Pairing of 41 active spin-½ atoms in shells of a 2:1 prolate trap: quasi-spin bounds

Above three frozen levels, the model keeps six levels at ε = 0, 1, 2, 3, 4, 5 (in model units), with room for 3, 6, 6, 10, 10, 15 time-reversed pairs. Of the 41 spin-½ atoms, one in level 3 stays unpaired (seniority 1), and its fixed energy 2 is left out. With p_j pairs in level j, and S₊ = Σ S_j₊ creating a pair in any state,
H = 2 p₂ + 4 p₃ + 6 p₄ + 8 p₅ + 10 p₆ − G S₊S₋, G = 0.15.
Bound the lowest energy E in this sector.

Bounds are rounded outwards (lower ones down, upper ones up), and the terms that go into them to the safe side. Gaps come from the printed numbers, unless stated otherwise.

Blocking leaves Ω = 3, 6, 5, 10, 10, 15 places for 20 pairs. The levels are quasi-spins 3/2, 3, 5/2, 5, 5, 15/2, with S_j₊S_j₋ = p_j(Ω_j − p_j + 1). The Fermi sea p = (3, 6, 5, 6, 0, 0) gives E ≤ 68 − 0.15·(3·1 + 6·1 + 5·1 + 6·5) = 61.4. The total quasi-spin is ≤ 49/2, so its Casimir gives S₊S₋ ≤ 20·30 = 600 and E ≥ 68 − 0.15·600 = −22. The state φ that attains 600 fills each level to 20/49, and has energy (20/49)·322 − 90 ≤ 41.5.

Schur complement. The state φ draws 20 of 49 places without replacement, so its energy variance is (20·29/48)·[2604/49 − (322/49)²] ≤ 120.35. Orthogonal to φ the quasi-spin is ≤ 47/2, so S₊S₋ ≤ 19·29 and H ≥ 68 − 0.15·551 = −14.65. With φ's energy rounded down, the lower root of (41.42 − E)(−14.65 − E) = 120.35 gives E ≥ −16.8.

Pair vibrations (RPA). Close the lowest three levels, with 14 pairs and energy 32. Let b = S_j₋/√Ω_j above and S_j₊/√Ω_j below. Then b†b is at most the number of excitations and [b, b†] ≤ 1, so Bogoliubov's sum of squares for true bosons, if stable, still bounds H from below. Give the bosons the coupling 0.041, and bound the other 0.109 of G by the Casimir. The modes solve
3/z + 6/(z − 2) + 5/(z − 4) + 10/(6 − z) + 10/(8 − z) + 15/(10 − z) = 1/0.041.
At z = 5.06 the left side is at most 0.60 + 1.97 + 4.72 + 10.64 + 3.41 + 3.04 < 1/0.041, so this chemical potential is stable, and the roots below that are ≤ 0.13, 2.31 and 4.58. Their shifts from the closed levels give the zero-point energy, and the six extra pairs count at the chemical potential, so E ≥ 32 + 6·5.06 − (0.13 − 0) − (2.31 − 2) − (4.58 − 4) − 0.109·600 ≥ −4.1.

Two-level pieces. Write H as a sum of five pieces, each with one step of the spectrum and a share of G, so that E is at least the sum of their minima. With q pairs above level k, a piece is tridiagonal in q, for two quasi-spins that Perron–Frobenius makes maximal.
k | piece | quasi-spins | q | lowest ≥
1 | 2 q − 0.0015 S₊S₋ | 3/2, 23 | 17 to 20 | 33.22
2 | 2 q − 0.03 S₊S₋ | 9/2, 20 | 11 to 20 | 9.90
3 | 2 q − 0.042 S₊S₋ | 7, 35/2 | 6 to 20 | −1.59
4 | 2 q − 0.0435 S₊S₋ | 12, 25/2 | 0 to 20 | −11.34
5 | 2 q − 0.033 S₊S₋ | 17, 15/2 | 0 to 15 | −12.89
Piece 1 has diagonal (33.2305, 35.211, 37.1975, 39.19) and off-diagonal −0.0015·(√1566, √2128, √1620). Shifted by −33.22, its pivots are 0.0105, 1.66, 3.97, 6.0 > 0.
Summing all five, E ≥ 17.3.

Barta. No off-diagonal element of H is positive, so E is at least the least local energy Hψ/ψ of any ψ > 0. With the amplitude Π x_j^p_j on each placement of the 20 pairs, Hψ/ψ = Σ 2ε_j p_j − G[20 + (Σ p_j/x_j)(Σ (Ω_j − p_j) x_j)]. For x = 1, 0.95, 0.83, 0.58, 0.43, 0.36, the five lowest of the 14,855 fillings p and the highest are
(3, 6, 5, 6, 0, 0): 68 − 0.15·(20 + 25.69·12.02) ≥ 18.6
(3, 6, 4, 7, 0, 0): 70 − 0.15·(20 + 26.21·12.27) ≥ 18.7
(3, 6, 1, 10, 0, 0): 76 − 0.15·(20 + 27.77·13.02) ≥ 18.7
(3, 6, 3, 8, 0, 0): 72 − 0.15·(20 + 26.73·12.52) ≥ 18.8
(3, 6, 2, 9, 0, 0): 74 − 0.15·(20 + 27.25·12.77) ≥ 18.8
(0, 0, 5, 8, 0, 7): 138 − 0.15·(20 + 39.27·17.04) ≥ 34.6
So E ≥ 18.6.

The projected BCS state (S₁₊ + 0.78 S₂₊ + 0.58 S₃₊ + 0.43 S₄₊ + 0.32 S₅₊ + 0.25 S₆₊)²⁰|blocked⟩/20! has a squared norm of about 0.371, the t²⁰ coefficient of (1 + t)³ (1 + 0.6084 t)⁶ (1 + 0.3364 t)⁵ (1 + 0.1849 t)¹⁰ (1 + 0.1024 t)¹⁰ (1 + 0.0625 t)¹⁵. It has ⟨p⟩ ≈ 2.43, 4.33, 2.93, 4.34, 2.95, 3.03 and, from unrounded values, Σ 2ε_j⟨p_j⟩ ≤ 100.2152 and ⟨S₊S₋⟩ ≥ 499.8076, so E ≤ 100.2152 − 0.15·499.8076 ≤ 25.245. Barta's least and greatest local energies Hψ/ψ for a converged ψ > 0 (14,855 components, 0.6 s) give 25.229 ≤ E ≤ 25.230, with ⟨p⟩ ≈ 2.43, 4.32, 2.95, 4.35, 2.97, 2.98. That upper bound is a gain of 36.17 on the sea, of which this projected state misses 0.041%.

The column G = 0.15 gives the gap from each lower bound above to 25.230, as a share of that gain. The other two use their own gains, and retuned, unrounded bounds.
method | G = 0.0375 | G = 0.15 | G = 0.6 | time
Casimir | 1806% | 131% | 22% | <1 ms
Schur | 1811% | 116% | 12% | <1 ms
bosons | 231% | 81% | 15% | 0.2 s
two-level pieces | 367% | 22% | 1.0% | 0.1 s
Barta | 269% | 18% | 0.76% | 0.1 s